Spin conditions in density-matrix bounds: GeH₂⁻ with H1–Ge–H2 at 120°, (7e, 6o)

The model geometry is C2v, with these bond lengths in Å: each Ge–H 1.63. Angle: H1–Ge–H2 91°. From there the angle H1–Ge–H2 is set to 120°. H is the Coulomb Hamiltonian of 7 electrons in the 6 natural orbitals of a ²B₁ CASSCF/cc-pVDZ solution, with 14 inner orbitals (7 a₁, 1 a₂, 3 b₁, 3 b₂) kept full. This finite model is defined by its integrals in double precision, and its lower bounds say nothing about the continuum.

Orbitals (C2v labels; main atomic weights):
1 (a₁): on Ge; Ge 4s 79%, Ge 4p 15%
2 (a₁): σ(Ge–H); H 1s 50%, Ge 4p 48%
3 (b₂): σ(Ge–H); H 1s 60%, Ge 4p 39%
4 (b₁): Ge 4pπ
5 (a₁): σ*(Ge–H); H 1s 43%, Ge 4p 35%
6 (b₂): σ*(Ge–H); Ge 4p 60%, H 1s 39%

The determinant Φ with occupations |222100⟩ and unpaired spins up lies at −2076.4342 hartree. E is H's lowest doublet eigenvalue, in millihartree (mEh) from there, and −E will be called the correlation energy. How much does each way of imposing the spin tighten the lower bound, and can the bounds order the doublet and the quartet of this H?

Energy bounds are rounded outwards (lower ones down, upper ones up). The gaps and percentages that follow come from the printed numbers.

⟨H⟩ is linear in the one- and two-electron density matrices (the moments), so its minimum under conditions that every state obeys is a lower bound, here certified in interval arithmetic. The minimizing moments are called the optimum. With annihilators a, occupations n = a†a and their total N, ⟨B†B⟩ ≥ 0 for any linear combination B of monomials aa (D), a†a† (Q) or a†a (G). For aaa (T1) or a†aa (T2), the three-electron terms cancel in ⟨B†B + BB†⟩ ≥ 0. T2′ is ⟨B†B + CC†⟩ ≥ 0, where C is of type a†aa and B adds single annihilators to it.

Full CI (49 ²B₁ functions) gives a state Ψ with the leading weights |222100⟩ 0.965, |211111⟩ 0.013, |202120⟩ 0.0059, |220120⟩ 0.0058, |220102⟩ 0.0032, |122110⟩ 0.0018 and occupations 1.995, 1.970, 1.967, 1.000, 0.041, 0.027. Ψ proves E ≤ −35.273 and is numerically exact, so a lower bound's gap to that is its own slack. The lowest quartet (⁴B₁, led by |212110⟩ 0.719, |122110⟩ 0.200) is at most 234.900 and the lowest sextet (⁶B₁, led by |211111⟩ 0.779, |121111⟩ 0.211) is at most 622.8.

With only ⟨X(N − 7)⟩ = 0, for X = 1 or a†a, every spin is admitted. ⟨X(S_z − 1/2)⟩ = 0 admits every S ≥ 1/2. ⟨S²⟩ = 3/4 can also be put on spin-averaged moments. One can also fix ⟨S²⟩ together with any S_z of the doublet. In the top component, S_z = 1/2, which is Ψ's and has 4 ↑ and 3 ↓ electrons, ⟨S₋S₊⟩ = 3/4 − 1/2×3/2 = 0, so ⟨XS₊⟩ = 0 as well.

Lower bounds on E, with gaps over the correlation energy:
imposed | moments | DQG | DQG+T1 | DQG+T1+T2′ | seconds | ⟨S²⟩ at DQG
no spin | 135 | −40.94 (16%) | −37.66 (6.8%) | −35.325 (0.15%) | 0.1/0.2/0.8 | 0.75
S², averaged | 135 | −40.94 (16%) | −37.118 (5.2%) | −35.322 (0.14%) | 0.1/0.2/0.8 | 0.75
S_z = 1/2 alone | 314 | −37.72 (6.9%) | −36.009 (2.1%) | −35.282 (0.026%) | 0.3/0.6/2.8 | 0.75
S², S_z = 1/2, S₊ | 314 | −37.62 (6.7%) | −35.967 (2.0%) | −35.280 (0.020%) | 0.3/0.6/2.6 | 0.75

The top component closes 59% of the averaged DQG gap. In a true doublet, the projection theorem gives that component's n↑, n↓ = n/2 ± 2/3 ⟨s·S⟩ for an orbital with occupation n and spin s. At the DQG optima (uncertified):
orbital | n↑, n↓ in Ψ | top component | averaged n | averaged ⟨s·S⟩ | implied n↑, n↓
1 | 0.998, 0.997 | 0.996, 0.994 | 1.985 | −0.004 | 0.990, 0.995
2 | 0.985, 0.984 | 0.984, 0.980 | 1.958 | 0.006 | 0.983, 0.975
3 | 0.984, 0.983 | 0.984, 0.984 | 1.967 | 0.004 | 0.986, 0.981
4 | 0.997, 0.003 | 0.997, 0.008 | 1.017 | 0.742 | 1.003, 0.014
5 | 0.021, 0.019 | 0.025, 0.019 | 0.042 | −0.001 | 0.020, 0.022
6 | 0.014, 0.013 | 0.014, 0.014 | 0.031 | 0.004 | 0.018, 0.013
No doublet has n₄↑ = 1.003.

Even in the top component, the DQG optimum violates T1, for example on orbitals 3 [σ(Ge–H)] and 5, 6 [σ*(Ge–H)]. For B = a₆↓a₅↓a₃↓ (braces are anticommutators), {B†, B} = n₃↓n₅↓n₆↓ + (1−n₃↓)(1−n₅↓)(1−n₆↓) = 1 − n₃↓ − n₅↓ − n₆↓ + n₃↓n₅↓ + n₃↓n₆↓ + n₅↓n₆↓ has the mean 0.001 in Ψ, but −0.002 in that optimum. Alone, this inequality gives E ≥ −37.57, closing 2.1% of the gap.

There too, the DQG optimum violates T2, for example on orbitals 2, 3 [σ(Ge–H)] and 5, 6 [σ*(Ge–H)]. Take B₁ = a†₂↑a₅↑a₃↓ and B₂ = a†₃↑a₆↑a₃↓.
rounded mean of | Ψ | DQG
{B₁†, B₁} = (1−n₂↑)n₃↓n₅↑ + n₂↑(1−n₃↓)(1−n₅↑) = n₂↑ − n₂↑n₃↓ − n₂↑n₅↑ + n₃↓n₅↑ | 0.0105 | 0.0102
{B₂†, B₂} = (1−n₃↑)n₃↓n₆↑ + n₃↑(1−n₃↓)(1−n₆↑) | 0.0061 | 0.0016
{B₁†, B₂} = −[n₃↓ + (1−n₃↓)]a†₃↑a†₅↑a₆↑a₂↑ = −a†₃↑a†₅↑a₆↑a₂↑ | 0.0071 | 0.0074
In the last column the cross term's size exceeds the Cauchy–Schwarz limit √(0.0102×0.0016) = 0.0040. For B = B₁ − 2B₂, ⟨B†B + BB†⟩ = 0.0102 + 4×0.0016 − 4×0.0074 = −0.0130, against 0.0065 in Ψ. Alone, this 2×2 block gives E ≥ −37.57, closing 2.1% of the gap.

With averaged moments, the DQG optimum violates T1, for example on orbitals 1 [on Ge], 2, 3 [σ(Ge–H)] and 5, 6 [σ*(Ge–H)]. Take B₁ = a₅↑a₂↑a₁↑ and B₂ = a₆↑a₃↑a₁↑.
rounded mean of | averaged Ψ | DQG
{B₁†, B₁} = n₁↑n₂↑n₅↑ + (1−n₁↑)(1−n₂↑)(1−n₅↑) = 1 − n₁↑ − n₂↑ − n₅↑ + n₁↑n₂↑ + n₁↑n₅↑ + n₂↑n₅↑ | 0.0106 | 0.0079
{B₂†, B₂} = n₁↑n₃↑n₆↑ + (1−n₁↑)(1−n₃↑)(1−n₆↑) | 0.0058 | 0.0012
{B₁†, B₂} = [n₁↑ + (1−n₁↑)]a†₂↑a†₅↑a₆↑a₃↑ = a†₂↑a†₅↑a₆↑a₃↑ | −0.0072 | −0.0066
In the last column the cross term's size exceeds the Cauchy–Schwarz limit √(0.0079×0.0012) = 0.0031. For B = B₁ + B₂, ⟨B†B + BB†⟩ = 0.0079 + 0.0012 − 2×0.0066 = −0.0041, against 0.0020 in the averaged Ψ.

The quartet is bounded with averaged moments and ⟨S²⟩ = 15/4. With the top component's bounds and the two trial energies, that encloses its height above the doublet.
conditions | quartet ≥ | at least | at most
DQG | 193.8 | 193.8 − (−35.273) = 229.073 | 234.900 − (−37.62) = 272.520
DQG+T1 | 207.6 | 207.6 − (−35.273) = 242.873 | 234.900 − (−35.967) = 270.867
DQG+T1+T2′ | 209.4 | 209.4 − (−35.273) = 244.673 | 234.900 − (−35.280) = 270.180
DQG proves that the doublet is the lower of the two in these orbitals, and the last rung pins the splitting to a width of 25.507, or 9.4% of the trial energies' difference.